Ising dimerized zigzag chain, with J₁, J₂, J₃, J₄, J₅, J₆ and h

Each cell of an infinite dimerized zigzag chain has spins a and b, each ±1. A prime marks a spin of the previous cell, and a double prime one of the cell before that. The energy is the sum over cells of w = J₁ab + J₂ab′ + J₃(aa′ + bb′) + J₄ba′ + J₅(aa″ + bb″) + J₆(abb′ + aa′b′) − h(a + b). Bound the least energy per cell, E₀, over all sequences, for (J₁, J₂, J₃, J₄, J₅, J₆, h) = (4, 2, −1, 2, 2, −2, 4), (1, 1, 2, 1, 1, −2, 4) and (3, 3, −2, −2, 2, 1, 7).

Write a cell (a, b) as U = ++, X = +−, Y = −+ or D = −−. A sequence is a walk v → v′ on 16 states, the last two cells, and w(x) is the cost of appending x. For any function u, u(v′) − u(v) telescopes, so E₀ ≥ min [w + u(v′) − u(v)] over all steps. Any cycle's mean cost is an upper bound, and the best u reaches the minimum mean cycle.

For (4, 2, −1, 2, 2, −2, 4), no step is cheaper than appending Y to XY, so E₀ ≥ −4 − 2 − 2 − 2 − 4 = −14. Let fₖ(v) = min [w + fₖ₋₁(v′)], with f₀ = 0, be the least cost of k steps from v.

v | w(U) | w(X) | w(Y) | w(D) | f₁ | f₂ | f₃ | f₄ | f₅ | f₆
UU | −2 | −4 | 0 | 6 | −4 | −14 | −20 | −34 | −40 | −46
UX | 4 | −10 | −2 | 8 | −10 | −16 | −30 | −36 | −42 | −52
UY | 0 | 6 | −10 | 4 | −10 | −16 | −22 | −32 | −42 | −52
UD | −2 | −8 | −4 | 14 | −8 | −18 | −24 | −38 | −44 | −50
XU | −6 | 0 | −4 | 10 | −6 | −14 | −20 | −30 | −40 | −46
XX | 0 | −6 | −6 | 12 | −6 | −20 | −26 | −32 | −42 | −52
XY | −4 | 10 | −14 | 8 | −14 | −20 | −26 | −36 | −46 | −56
XD | −6 | −4 | −8 | 18 | −8 | −18 | −24 | −34 | −40 | −54
YU | −6 | −8 | 4 | 10 | −8 | −18 | −24 | −38 | −44 | −50
YX | 0 | −14 | 2 | 12 | −14 | −20 | −34 | −40 | −46 | −56
YY | −4 | 2 | −6 | 8 | −6 | −12 | −22 | −32 | −42 | −48
YD | −6 | −12 | 0 | 18 | −12 | −22 | −28 | −42 | −48 | −54
DU | −10 | −4 | 0 | 14 | −10 | −14 | −24 | −34 | −44 | −50
DX | −4 | −10 | −2 | 16 | −10 | −16 | −30 | −36 | −42 | −52
DY | −8 | 6 | −10 | 12 | −10 | −16 | −26 | −32 | −46 | −52
DD | −10 | −8 | −4 | 22 | −10 | −20 | −24 | −38 | −44 | −54

Cutting the walk into free pieces of k steps gives E₀ ≥ min fₖ/k = −14, −11, −34/3, −21/2, −48/5, −28/3. Karp's algorithm finds the cycle (UXXYY), which gives E₀ ≤ −42/5, leaving gaps of 18%, 8.6%, 9.6%, 6.9%, 3.9%, 3.1%. Gaps are relative to the full range of the energy per cell, from the minimum to the maximum mean cycle, 152/5. Take u = min [fₖ + (42/5)k] over k = 0 to 6. Then no excess Δ = w + u(v′) − u(v) + 42/5 is negative:

v | u | Δ(U) | Δ(X) | Δ(Y) | Δ(D)
UU | −2/5 | 32/5 | 0 | 36/5 | 52/5
UX | −24/5 | 86/5 | 0 | 28/5 | 88/5
UY | −8/5 | 28/5 | 36/5 | 0 | 28/5
UD | −22/5 | 44/5 | 0 | 24/5 | 112/5
XU | 0 | 2 | 18/5 | 14/5 | 14
XX | −16/5 | 58/5 | 12/5 | 0 | 20
XY | −28/5 | 28/5 | 76/5 | 0 | 68/5
XD | −18/5 | 4 | 16/5 | 0 | 128/5
YU | −22/5 | 32/5 | 0 | 76/5 | 92/5
YX | −44/5 | 86/5 | 0 | 68/5 | 128/5
YY | 0 | 0 | 8/5 | 12/5 | 8
YD | −42/5 | 44/5 | 0 | 64/5 | 152/5
DU | −2 | 0 | 8/5 | 44/5 | 20
DX | −24/5 | 46/5 | 0 | 28/5 | 128/5
DY | −4 | 0 | 48/5 | 12/5 | 16
DD | −22/5 | 4/5 | 0 | 24/5 | 152/5

Δ vanishes along YY → YU → UX → XX → XY → YY, which repeats (UXXYY), so E₀ = (J₂ + 2J₃ + 2J₆ − 3J₁ − 3J₄ − 6J₅ − 2h)/5 = −42/5. No other cycle ties. A cheapest fault, …(UXXYY) XXYY (UXXYY)…, pays 8/5 on YY → YX. Now vary h ≥ 0 alone. As E₀ is concave, certificates at the crossings and limits (not shown) prove the whole table.

a ground state | E₀ | range
(XXYYD) | (2h − 42)/5 | 0 ≤ h ≤ 1
(XXYY) | −8 | 1 ≤ h ≤ 3
(UXXYY) | (−34 − 2h)/5 | 3 ≤ h ≤ 8
(U) | 6 − 2h | h ≥ 8

For (1, 1, 2, 1, 1, −2, 4), no step is cheaper than appending U to DD, so E₀ ≥ 1 − 1 − 4 − 1 − 2 − 8 = −15.

v | w(U) | w(X) | w(Y) | w(D) | f₁ | f₂ | f₃ | f₄
UU | −3 | −1 | 3 | 1 | −3 | −10 | −17 | −20
UX | −1 | 1 | −7 | 7 | −7 | −14 | −19 | −24
UY | −5 | 1 | 1 | 3 | −5 | −10 | −17 | −22
UD | −11 | −5 | −1 | 17 | −11 | −18 | −21 | −28
XU | −5 | 1 | 1 | 3 | −5 | −8 | −15 | −22
XX | −3 | 3 | −9 | 9 | −9 | −16 | −21 | −26
XY | −7 | 3 | −1 | 5 | −7 | −12 | −17 | −24
XD | −13 | −3 | −3 | 19 | −13 | −20 | −23 | −30
YU | −5 | −3 | 5 | 3 | −5 | −10 | −17 | −22
YX | −3 | −1 | −5 | 9 | −5 | −12 | −17 | −22
YY | −7 | −1 | 3 | 5 | −7 | −12 | −17 | −24
YD | −13 | −7 | 1 | 19 | −13 | −20 | −23 | −30
DU | −7 | −1 | 3 | 5 | −7 | −10 | −17 | −24
DX | −5 | 1 | −7 | 11 | −7 | −14 | −19 | −24
DY | −9 | 1 | 1 | 7 | −9 | −14 | −19 | −26
DD | −15 | −5 | −1 | 21 | −15 | −22 | −25 | −32

So E₀ ≥ min fₖ/k = −15, −11, −25/3, −8. Karp's algorithm finds the cycle (UUD), which gives E₀ ≤ −17/3, leaving gaps of 35%, 20%, 10%, 8.8%. Gaps are relative to the full range, 80/3. Take u = min [fₖ + (17/3)k] over k = 0 to 4. Then no excess Δ = w + u(v′) − u(v) + 17/3 is negative:

v | u | Δ(U) | Δ(X) | Δ(Y) | Δ(D)
UU | 0 | 8/3 | 2 | 26/3 | 0
UX | −8/3 | 22/3 | 14/3 | 0 | 20/3
UY | 0 | 2/3 | 6 | 16/3 | 0
UD | −20/3 | 0 | 14/3 | 8 | 56/3
XU | 0 | 2/3 | 4 | 20/3 | 2
XX | −14/3 | 22/3 | 26/3 | 0 | 32/3
XY | −4/3 | 0 | 28/3 | 14/3 | 10/3
XD | −26/3 | 0 | 26/3 | 8 | 68/3
YU | 0 | 2/3 | 0 | 32/3 | 2
YX | −2/3 | 10/3 | 2/3 | 0 | 20/3
YY | −4/3 | 0 | 16/3 | 26/3 | 10/3
YD | −26/3 | 0 | 14/3 | 12 | 68/3
DU | −4/3 | 0 | 10/3 | 10 | 16/3
DX | −8/3 | 10/3 | 14/3 | 0 | 32/3
DY | −10/3 | 0 | 28/3 | 26/3 | 22/3
DD | −32/3 | 0 | 26/3 | 12 | 80/3

Δ vanishes along UD → DU → UU → UD, which repeats (UUD), so E₀ = (3J₁ − J₂ − 2J₃ − J₄ − 2J₅ + 2J₆ − 2h)/3 = −17/3. The only other such cycle, (UXY), shares no state with it, so there is no residual entropy. Now vary h ≥ 0 alone.

a ground state | E₀ | range
(XYD) | (2h − 17)/3 | 0 ≤ h ≤ 2
(UUD) | (−9 − 2h)/3 | 2 ≤ h ≤ 6
(U) | 5 − 2h | h ≥ 6

For (3, 3, −2, −2, 2, 1, 7), no step is cheaper than appending U to DX, so E₀ ≥ 3 − 3 − 2 − 4 − 2 − 14 = −22.

v | w(U) | w(X) | w(Y) | w(D) | f₁ | f₂ | f₃ | f₄ | f₅
UU | −8 | 2 | −10 | 16 | −10 | −18 | −28 | −42 | −54
UX | −14 | −8 | 4 | 18 | −14 | −28 | −40 | −48 | −60
UY | −2 | 0 | −8 | 10 | −8 | −18 | −32 | −44 | −56
UD | −4 | −6 | 2 | 8 | −6 | −28 | −42 | −50 | −60
XU | −12 | 6 | −14 | 20 | −14 | −22 | −32 | −46 | −58
XX | −18 | −4 | 0 | 22 | −18 | −32 | −40 | −50 | −64
XY | −6 | 4 | −12 | 14 | −12 | −18 | −34 | −48 | −60
XD | −8 | −2 | −2 | 12 | −8 | −24 | −38 | −46 | −56
YU | −12 | −2 | −6 | 20 | −12 | −22 | −30 | −42 | −54
YX | −18 | −12 | 8 | 22 | −18 | −32 | −44 | −52 | −64
YY | −6 | −4 | −4 | 14 | −6 | −22 | −36 | −48 | −56
YD | −8 | −10 | 6 | 12 | −10 | −32 | −46 | −54 | −64
DU | −16 | 2 | −10 | 24 | −16 | −26 | −34 | −44 | −58
DX | −22 | −8 | 4 | 26 | −22 | −36 | −44 | −54 | −68
DY | −10 | 0 | −8 | 18 | −10 | −22 | −32 | −44 | −56
DD | −12 | −6 | 2 | 16 | −12 | −28 | −42 | −50 | −60

So E₀ ≥ min fₖ/k = −22, −18, −46/3, −27/2, −68/5. Karp's algorithm finds the cycle (UYYXX), which gives E₀ ≤ −56/5, leaving gaps of 40%, 25%, 15%, 8.5%, 8.8%. Gaps are relative to the full range, 136/5. Take u = min [fₖ + (56/5)k] over k = 0 to 5. Then no excess Δ = w + u(v′) − u(v) + 56/5 is negative:

v | u | Δ(U) | Δ(X) | Δ(Y) | Δ(D)
UU | 0 | 16/5 | 34/5 | 6/5 | 94/5
UX | −32/5 | 4/5 | 0 | 88/5 | 156/5
UY | 0 | 42/5 | 4/5 | 0 | 44/5
UD | −42/5 | 54/5 | 0 | 108/5 | 96/5
XU | −14/5 | 2 | 68/5 | 0 | 128/5
XX | −48/5 | 0 | 36/5 | 84/5 | 192/5
XY | −4 | 42/5 | 44/5 | 0 | 84/5
XD | −22/5 | 14/5 | 0 | 68/5 | 96/5
YU | −4/5 | 0 | 18/5 | 6 | 118/5
YX | −52/5 | 4/5 | 0 | 128/5 | 196/5
YY | −16/5 | 38/5 | 0 | 36/5 | 16
YD | −62/5 | 54/5 | 0 | 148/5 | 136/5
DU | −24/5 | 0 | 58/5 | 6 | 158/5
DX | −68/5 | 0 | 36/5 | 124/5 | 232/5
DY | 0 | 2/5 | 4/5 | 0 | 84/5
DD | −42/5 | 14/5 | 0 | 108/5 | 136/5

Δ vanishes along XX → XU → UY → YY → YX → XX, which repeats (UYYXX), so E₀ = (2J₃ + J₄ − 3J₁ − 3J₂ − 6J₅ − 6J₆ − 2h)/5 = −56/5. No other cycle ties. A cheapest fault, …(UYYXX) UYXX (UYYXX)…, pays 4/5 on UY → YX. Now vary h ≥ 0 alone.

a ground state | E₀ | range
(UYDX) | −9 | 0 ≤ h ≤ 3/2
(UYYXX) | (−42 − 2h)/5 | 3/2 ≤ h ≤ 9
(U) | 6 − 2h | h ≥ 9